Stark shift of dibromoarsine at 2 kV/cm

Treat dibromoarsine (SMILES Br[AsH]Br) as a rigid rotor with principal axes a, b and c, ignoring nuclear spin. Its calculated dipole (B3LYP/def2-TZVPPD) is 1.7 D along the b axis and 0.35 D along the c axis. With no angular momentum about the field, a state is a function of the field's direction n = (x, y, z) in the frame (a, b, c). In GHz, with its rounded rotational constants, a coupling of 0.5034 per D·kV/cm and L = −i n×∇ on the unit sphere,

H = 4.42 L_x² + 0.928 L_y² + 0.772 L_z² − 1.71y − 0.35z.

Bound its lowest eigenvalue E, and how well 2 kV/cm orients the dipole. All claims are about this model, not about experiment.

Bounds, including derived ones and any figure marked "at least", are rounded outwards (lower ones down, upper ones up), and the field term's minimum is rounded down. Gaps and percentages come from the printed bounds.

The field term alone gives E ≥ −1.74546. To use the kinetic energy, take Barta's bound E ≥ min Hψ/ψ with ψ = exp(k·n). The linear part of this local energy is (5.192k_y − 1.71)y + (5.348k_z − 0.35)z, when k_x = 0, and the rest is −4.42(n×k)_x² − 0.928(n×k)_y² − 0.772(n×k)_z². Cancelling the linear part, with k ≈ (0, 0.329, 0.0654), proves E ≥ −0.499. The better choice k = (0, 0.276, 0.055) has

Hψ/ψ ≈ −0.277y − 0.0559z − 0.0616x² − 0.0134y² + 0.1342yz − 0.3367z².

Add 0.351(x² + y² + z² − 1), which is zero, and complete the squares:

0.2894x² + 0.3376(y + 0.1987z − 0.4102)² + 0.0009685(z − 0.4189)² − 0.408.

Done in exact fractions, this gives E ≥ −0.408.

From above, k = (0, 0.32, 0.06) has |⟨n⟩| = coth 2|k| − 1/(2|k|) = 0.211153, with |k| = 0.325576, and energy (0.211153/0.325576)(2.596·0.32² + 2.674·0.06² − 1.71·0.32 − 0.35·0.06). Hence E ≤ −0.1898.

For a convergent ladder, keep the spherical harmonics up to J, and within the rest replace the field term by its minimum, about −1.74546. That lowers H and leaves only shell J + 1 coupled; higher shells lie above 0.772(J + 2)(J + 3) − 1.74546. At J = 0 the coupled levels solve E = −1.71²/[3(3.447 − E)] − 0.35²/[3(3.603 − E)], the rest of shell 1 lies at −0.045, and the bound is the least of all these.

J | lower | Ritz (upper) | gap/|E| | time
0 | −0.28 | 0 | 147% | 6 ms
1 | −0.1918 | −0.1885 | 1.7% | 6 ms
2 | −0.190985 | −0.190968 | 0.0089% | 6 ms
3 | −0.19098257 | −0.19098253 | 2.1×10⁻⁵% | 7 ms
4 | −0.19098257 | −0.19098256 | 5.2×10⁻⁶% | 10 ms

So the exponentials miss E by 114% from below and 0.62% from above, and the ladder passes them at J = 0 and J = 2. Second-order perturbation theory, −(1.71²/5.192 + 0.35²/5.348)/3 = −0.19537, is too low by at least 0.0043. Harmonic libration about the field, with quanta 1.648 and 3.928, gives half their sum less 1.74546, or 1.0425, too high by at least 1.2. Taken alone, the dipole along b gives [−0.18368, −0.18367] and the dipole along c gives [−0.0076284, −0.0076283]; their sum is too low by at least 0.00031.

E is concave in the field, and its slope against the relative field is −√(1.71² + 0.35²)⟨cos⟩, for the angle between dipole and field. At 1.98 and 2.02 kV/cm it is at least −0.187264 and −0.194736, against at most −0.190982 midway. So (−0.187264 + 0.190982)/0.01 ≤ √(1.71² + 0.35²)⟨cos⟩ ≤ (−0.190982 + 0.194736)/0.01, and for dibromoarsine ⟨cos⟩ lies in [0.2130, 0.2151]. The last Ritz state has ⟨n⟩ = (0, 0.21, 0.042), uncertified, for a dipole along (0, 0.98, 0.201). The next eigenvalue of this H, 1.7 above E without a field, lies in [1.610285, 1.610286] by the last row's matrices, which is 1.80126 to 1.80127 above it.

Gaps and ratios use the printed bounds unless stated. Intermediate decimals and uncertified values are each rounded from full precision, but the libration estimate uses the printed ones. The comparisons with E use the table's best bounds, which are tighter than the worked exponentials'.